# A lower bound for every wave function made of electron pairs in fixed orbitals: the π electrons of cyclopentadienone with its C5–H9 bond stretched to 1.40 Å

Cyclopentadienone (C₅H₄O, SMILES O=C1C=CC=C1, with its heavy atoms numbered from the left), with its C5–H9 bond stretched from 1.08 to 1.40 Å. Bond lengths in Å: O–C2 1.20; C3–C4, C5–C6 1.33. We keep 6 electrons in 6 localized RHF/6-31G orbitals, and freeze the other 36. Filled in the mean field: 1 = π(O–C2), 2 = π(C3–C4), 3 = π(C5–C6). Empty: 4 = π*(C3–C4), 5 = π*(C5–C6), 6 = π*(O–C2). Only h_pp and the Coulomb and exchange integrals are kept, as no others matter below.

H = Σ h_pq E_pq + ½ Σ (pq|rs) (E_pq E_rs − δ_qr E_ps), where E_pq = a†_p↑ a_q↑ + a†_p↓ a_q↓. It is defined by these rounded integrals, in units of 10 millihartree, with h_pq = h_qp and (pq|rs) = (qp|rs) = (rs|pq). Any others are zero.
h11 = −192, h22 = −175, h33 = −175, h44 = −143, h55 = −143, h66 = −160
(11|11) = 56, (11|22) = 21, (11|33) = 21, (11|44) = 21, (11|55) = 21, (11|66) = 52, (22|22) = 44, (22|33) = 24, (22|44) = 46, (22|55) = 24, (22|66) = 25, (33|33) = 44, (33|44) = 24, (33|55) = 46, (33|66) = 25, (44|44) = 50, (44|55) = 25, (44|66) = 25, (55|55) = 50, (55|66) = 25, (66|66) = 56
(14|14) = 1, (15|15) = 1, (16|16) = 16, (23|23) = 1, (24|24) = 14, (25|25) = 1, (26|26) = 1, (34|34) = 1, (35|35) = 14, (36|36) = 1, (45|45) = 1, (46|46) = 1, (56|56) = 1

Proved bounds are rounded outwards, the gaps between them come from the printed numbers, and a number after “at most” is rounded up. Means, estimates and other approximate numbers below are rounded one at a time, so a list of them can miss its exact total in the last digit, and one that shows as zero may just be small.

Let E be the lowest energy of 6 electrons among states in which each of these orbitals is either empty or doubly occupied (seniority zero). They include perfect pairing, the antisymmetrized geminal power and pair coupled cluster in these orbitals, so a lower bound on E limits the expectation value of H in any of those wave functions.

## Pairs as hard-core bosons

Let b_p = a_p↓ a_p↑ and N_p = b_p†b_p, which is 0 or 1. The b of different orbitals commute, and b_p b_p† = 1 − N_p. On these states
H = Σ_p (2 h_pp + (pp|pp)) N_p + Σ_{p<q} (4 (pp|qq) − 2 K_pq) N_p N_q + Σ_{p<q} K_pq (b_p†b_q + b_q†b_p),
with K_pq = (pq|pq). Count departures from the mean-field state Φ by x_i = 1 − N_i for its filled orbitals and x_a = N_a for its empty ones. Then the first two sums are
D = −678 + 160 x1 + 128 x2 + 128 x3 + 96 x4 + 96 x5 + 108 x6 + 84 x1x2 + 84 x1x3 − 82 x1x4 − 82 x1x5 − 176 x1x6 + 94 x2x3 − 156 x2x4 − 94 x2x5 − 98 x2x6 − 94 x3x4 − 156 x3x5 − 98 x3x6 + 98 x4x5 + 98 x4x6 + 98 x5x6

## A trial state

Moving a pair from i to a raises D by some Δ. If that were the only excitation, it would have the amplitude −t, with t = K/(Δ/2 + √(Δ²/4 + K²)), and would lower the energy by K t. These are the main ones.

| i → a | K | Δ | t | K t |
| --- | --- | --- | --- | --- |
| 1 → 4 | 1 | 174 | 0.006 | 0.01 |
| 1 → 5 | 1 | 174 | 0.006 | 0.01 |
| 1 → 6 | 16 | 92 | 0.169 | 2.70 |
| 2 → 4 | 14 | 68 | 0.198 | 2.77 |
| 2 → 5 | 1 | 130 | 0.008 | 0.01 |
| 2 → 6 | 1 | 138 | 0.007 | 0.01 |
| 3 → 4 | 1 | 130 | 0.008 | 0.01 |
| 3 → 5 | 14 | 68 | 0.198 | 2.77 |
| 3 → 6 | 1 | 138 | 0.007 | 0.01 |

Tuning the amplitudes numerically for the lowest energy gives
ψ = exp(−0.17 b6†b1 − 0.2 b4†b2 − 0.01 b6†b2 − 0.2 b5†b3 − 0.01 b6†b3) Φ.
Summing exactly over its 12 configurations gives ⟨x⟩ ≈ (0.028, 0.039, 0.039, 0.038, 0.038, 0.028). D has the mean −670.15 and the hops −16.08, both rounded up, so E ≤ −686.23.

## A nearly linear bound on D

The squares will need a positive multiple of each x, so first get rid of most of D's products. They are large, but they are nearly those of the square of the total charge. With y_i = −x_i and y_a = x_a, the sum Σ y is zero, so we may subtract (Σ λ_p y_p)(Σ y). That takes λ_p + λ_q from the coefficient of each y_p y_q, and λ_p from that of x_p, as x² = x. If every y_p y_q had the same coefficient, taking each λ to be half of it would remove them all. In general we tune the λ numerically for the best final bound, together with the bounds on the products that remain. That tuning allows the square of any combination of the b, or of the b†, and not only the simpler squares in the next section. Tuning the λ, with general squares and nothing rounded, reaches a lower bound of about −686.29 (computed, not proved). With
λ = (37, 47, 47, 47, 47, 51),
D = −678 + 123 x1 + 81 x2 + 81 x3 + 49 x4 + 49 x5 + 57 x6 + 2 x1x4 + 2 x1x5 − 88 x1x6 − 62 x2x4 − 62 x3x5 + 4 x4x5
Keep each positive product k_ia x_i x_a whose filled and empty orbitals are joined by a hop, and drop the other positive products. Bound each negative one by its own x, using x_p (1 − x_q) ≥ 0:
−88 x1x6 ≥ −57 x1 − 31 x6, −62 x2x4 ≥ −28 x2 − 34 x4, −62 x3x5 ≥ −28 x3 − 34 x5
That leaves
D ≥ −678 + 66 x1 + 53 x2 + 53 x3 + 15 x4 + 15 x5 + 26 x6 + 2 x1x4 + 2 x1x5

## Squares that vanish to first order

To first order in its amplitudes, a state like ψ is annihilated by B_i = b_i† + Σ_a t_ia b_a† and by B_a = b_a + Σ_i t_ia b_i. Subtract Σ z_p B_p†B_p from H. Subtract the square of b_i†b_a + t_ia too, with the weight k_ia, which uses up a kept product and costs k_ia t_ia². That removes the hop between i and a exactly if t_ia = K_ia/(z_i + z_a + k_ia). The squares of the B also contain z_p x_p + r_p (1 − x_p), where r_p = Σ_q z_q t_pq², which we round up, and the r are what lowers the bound. A hop c between two filled or two empty orbitals becomes a square when |c| (x_p + x_q) is added, so that is taken from the x too. The z should be as large as all this allows. Subtracting μ Σ y trades the filled orbitals' coefficients against the empty ones'. The numerically tuned value μ = −3 leaves room for
z = (63.6, 49.7, 49.7, 18.6, 18.6, 29.4)
B1 = b1† + (1/84.2) b4† + (1/84.2) b5† + (16/93) b6†
B2 = b2† + (14/68.3) b4† + (1/68.3) b5† + (1/79.1) b6†
B3 = b3† + (1/68.3) b4† + (14/68.3) b5† + (1/79.1) b6†
B4 = b4 + (1/84.2) b1 + (14/68.3) b2 + (1/68.3) b3
B5 = b5 + (1/84.2) b1 + (1/68.3) b2 + (14/68.3) b3
B6 = b6 + (16/93) b1 + (1/79.1) b2 + (1/79.1) b3

The squares' cross terms also change the hops between two filled or two empty orbitals, to c = K_pq − Σ_s z_s t_ps t_qs. The table below adds up their unrounded sizes for each orbital, and rounds up. The c are about
−0.11 for 1–2, −0.11 for 1–3, 0.88 for 2–3, 0.69 for 4–5, 0.73 for 4–6, 0.73 for 5–6

| orbital | coefficient of x, with μ | z | r | sizes of its leftover hops | what is left |
| --- | --- | --- | --- | --- | --- |
| 1 | 63 | 63.6 | 0.876 | 0.23 | 0.046 |
| 2 | 50 | 49.7 | 0.791 | 1 | 0.091 |
| 3 | 50 | 49.7 | 0.791 | 1 | 0.091 |
| 4 | 18 | 18.6 | 2.108 | 1.43 | 0.078 |
| 5 | 18 | 18.6 | 2.108 | 1.43 | 0.078 |
| 6 | 29 | 29.4 | 1.899 | 1.47 | 0.029 |

No leftover is negative. The terms k t² add up to at most 0.001. Hence E ≥ −678 − 0.876 − 0.791 − 0.791 − 2.108 − 2.108 − 1.899 − 0.001 = −686.574.

The lower bound is at most 0.35 below the upper bound. Evaluating each nonnegative part in ψ shows where that slack lies.

| part | slack |
| --- | --- |
| the squares for the filled orbitals | 0.04 |
| the squares for the empty orbitals | 0.02 |
| the squares for the leftover hops | 0.24 |
| the squares of the b_i†b_a + t | 0.00 |
| the products that were dropped or bounded | 0.02 |
| the leftover terms in x, and rounding | 0.02 |
| rounding of the total and of the rows above | 0.01 |

## Putting the other hops to work

A hop K between two filled or two empty orbitals was paid for by the plain square of b_p + b_q or its adjoint, which doesn't vanish on ψ. Use the square of B_p + B_q instead. It pays for part of the main hops as well, and should win back up to about K Σ_s (t_ps + t_qs)².

| hop | K | estimated gain |
| --- | --- | --- |
| 2–3 | 1 | 0.10 |
| 4–5 | 1 | 0.10 |
| 4–6 | 1 | 0.08 |
| 5–6 | 1 | 0.08 |

Do this for 2–3, 4–5, 4–6 and 5–6. So subtract Σ Z_pq B_p†B_q, where the matrix Z has z on its diagonal and these K off it, and is positive definite. The amplitudes must now solve Σ_j Z_ij t_ja + Σ_b t_ib Z_ba + k_ia t_ia = K_ia, and r_p = Σ t_pq Z_qs t_sp. With μ = −19, take
z = (47.9, 35, 35, 35, 35, 46)
B1 = b1† + 0.0097 b4† + 0.0097 b5† + 0.1702 b6†
B2 = b2† + 0.1996 b4† + 0.0084 b5† + 0.0097 b6†
B3 = b3† + 0.0084 b4† + 0.1996 b5† + 0.0097 b6†
B4 = b4 + 0.0097 b1 + 0.1996 b2 + 0.0084 b3
B5 = b5 + 0.0097 b1 + 0.0084 b2 + 0.1996 b3
B6 = b6 + 0.1702 b1 + 0.0097 b2 + 0.0097 b3

The squares' cross terms also change the hops between two filled or two empty orbitals, to c = K_pq − Z_pq − Σ t_ps Z_su t_uq. The table below adds up their unrounded sizes for each orbital, and rounds up. The c are about
−0.18 for 1–2, −0.18 for 1–3, −0.17 for 2–3, −0.16 for 4–5, −0.15 for 4–6, −0.15 for 5–6

| orbital | coefficient of x, with μ | z | r | sizes of its leftover hops | what is left |
| --- | --- | --- | --- | --- | --- |
| 1 | 47 | 47.9 | 1.346 | 0.37 | 0.076 |
| 2 | 34 | 35 | 1.409 | 0.35 | 0.059 |
| 3 | 34 | 35 | 1.409 | 0.35 | 0.059 |
| 4 | 34 | 35 | 1.405 | 0.32 | 0.085 |
| 5 | 34 | 35 | 1.405 | 0.32 | 0.085 |
| 6 | 45 | 46 | 1.395 | 0.31 | 0.085 |

No leftover is negative. Rounding the amplitudes leaves hops between filled and empty orbitals whose sizes add up to at most 0.025. The terms k t² add up to at most 0.001. Hence E ≥ −678 − 1.346 − 1.409 − 1.409 − 1.405 − 1.405 − 1.395 − 0.025 − 0.001 = −686.395.

The lower bound is at most 0.17 below the upper bound. Evaluating each nonnegative part in ψ shows where that slack lies.

| part | slack |
| --- | --- |
| the squares for the filled orbitals | 0.01 |
| the squares for the empty orbitals | 0.01 |
| the squares for the leftover hops | 0.07 |
| the squares of the b_i†b_a + t | 0.00 |
| the products that were dropped or bounded | 0.02 |
| the leftover terms in x, and rounding | 0.04 |
| rounding of the total and of the rows above | 0.02 |

## Testing a natural-orbital functional

Piris's functional PNOF7 prescribes the means of x_p x_q and b_p†b_q directly, without a wave function. Pair the orbitals as 1–6, 2–4 and 3–5, and let φ_p = √(⟨x_p⟩(1 − ⟨x_p⟩)). The two orbitals of a pair are excited together, with ⟨b_i†b_a⟩ = −φ_i. Orbitals of different pairs are excited independently, and yet have ⟨b_p†b_q⟩ = −φ_p φ_q. With ⟨x⟩ = 0.032, 0.044 and 0.044 for the pairs, which is near its minimum, and 0 for any other orbital, its energy is about −686.95. That is below the bound, so no paired state has these means, and some part of the proof must be negative for them.

| part | value for PNOF7 |
| --- | --- |
| the squares for the filled orbitals | −0.28 |
| the squares for the empty orbitals | −0.48 |
| the squares for the leftover hops | 0.16 |
| the squares of the b_i†b_a + t | 0.00 |
| the products that were dropped or bounded | 0.01 |
| the leftover terms in x, and rounding | 0.05 |
| rounding of the total and of the rows above | −0.02 |

## Result

So, rounding outwards, −686.40 ≤ E ≤ −686.23 is proved for this Hamiltonian. The window is 0.17 wide (about 1.7 millihartree), against the 8.23 by which the upper bound lies below the mean-field determinant. Diagonalizing in floating point gives E ≈ −686.26, which isn't part of the proof.